Nucleation of superconductivity in a film in a stepped magnetic field

The linearized Ginzburg–Landau operator H = −∂²/∂x² + (−i∂/∂y − A(x))² + V(x) acts in the continuum strip, with ∂ψ/∂x = ½ψ at x = 0 and ∂ψ/∂x = 0 at x = 3. The field B = A′ is 0.5 for 0 < x < 1 and 0 for 1 < x < 3, and A(0) = 0. V is 0.5 for 1 < x < 3, and otherwise 0. Enclose E, the bottom of the spectrum.

Bounds are rounded outwards (lower ones down, upper ones up), and the least values of G and the parabolas' minima are rounded down. Gaps come from the printed numbers.

Here A = ½x and 0.5 in turn. For ψ = e^(iky)f(x), the potential for f is (A − k)² + V, with lowest level E(k).

From above, take f = 12 + 4x − x² on 0 < x < 3.
x | ∫f² | ∫f′² | ∫Af² | ∫A²f²
0 to 1 | 2813/15 | 28/3 | 3017/60 | 7267/420
1 to 3 | 7366/15 | 8/3 | 3683/15 | 3683/30
The best k is ⟨A⟩ ≈ 0.4359, with energy 0.0177 + 0.2064 − 0.1900 + 0.4679 (the last from V and the boundary), so E ≤ 0.502.

At k = 0.4, for any continuous F, expanding ∫(f′ + Ff)² ≥ 0 bounds E(k) by the least of G = F′ − F² + (A − 0.4)² + V.
x | F | G | least
0 to 0.25 | −0.5 + 0.56x | 0.47 + 0.16x − 0.0636x² | 0.470
0.25 to 0.5 | −0.49 + 0.52x | 0.4399 + 0.1096x − 0.0204x² | 0.466
0.5 to 0.75 | −0.49 + 0.52x | 0.4399 + 0.1096x − 0.0204x² | 0.489
0.75 to 1 | −0.46 + 0.48x | 0.4284 + 0.0416x + 0.0196x² | 0.470
1 to 1.25 | 0.06 − 0.04x | 0.4664 + 0.0048x − 0.0016x² | 0.469
1.25 to 1.5 | 0.06 − 0.04x | 0.4664 + 0.0048x − 0.0016x² | 0.469
1.5 to 1.75 | 0.06 − 0.04x | 0.4664 + 0.0048x − 0.0016x² | 0.469
1.75 to 2 | 0.06 − 0.04x | 0.4664 + 0.0048x − 0.0016x² | 0.469
2 to 2.25 | 0.06 − 0.04x | 0.4664 + 0.0048x − 0.0016x² | 0.469
2.25 to 2.5 | 0.06 − 0.04x | 0.4664 + 0.0048x − 0.0016x² | 0.468
2.5 to 2.75 | 0.06 − 0.04x | 0.4664 + 0.0048x − 0.0016x² | 0.467
2.75 to 3 | 0.06 − 0.04x | 0.4664 + 0.0048x − 0.0016x² | 0.466
The boundary terms have the right sign, as F(0) = −0.5 ≥ −0.5 and F(3) = −0.06 ≤ 0, so E(0.4) ≥ 0.466, against an uncertified estimate of 0.496.

A ranges from 0 to 0.5, and beyond those k the potential only rises. In between, E(k) − k² is a minimum of functions linear in k, so it's concave and lies above its chords. Fine step potentials bound E(k) at each node:
k | E(k) ≥ | parabola below E back to the last node (rounded) | its minimum
0 | 0.671 | – | –
0.4 | 0.495 | k² − 0.8400k + 0.6710 | 0.495 at 0.4
0.5 | 0.499 | k² − 0.8600k + 0.6790 | 0.494 at 0.43
The weakest stretch, 0.4 to 0.5, gives E ≥ 0.494.

Finite elements at k = 0.429 give E ≤ 0.495082. Adding nodes where the bound is weakest, with each E(k) bounded to five places:
nodes | weakest k | lower | gap/max abs(B) | seconds
2 | 0.42 | 0.4938 | 0.0026 | 0.07
4 | 0.43 | 0.495066 | 3.2e-5 | 0.1
With 4 nodes, the parabolas stay above the unrounded upper bound outside [0.4, 0.5], so any minimizing k lies there.

At k = 0.429, ⟨x⟩ ≈ 1.54, ⟨(A − k)²⟩ ≈ 0.0176 and E″ ≈ 1.9, and the regions hold 0.3089 and 0.6911 of the state (uncertified). The commutator bound H ≥ B + V ≥ 0.5 is false here, as it omits a boundary term.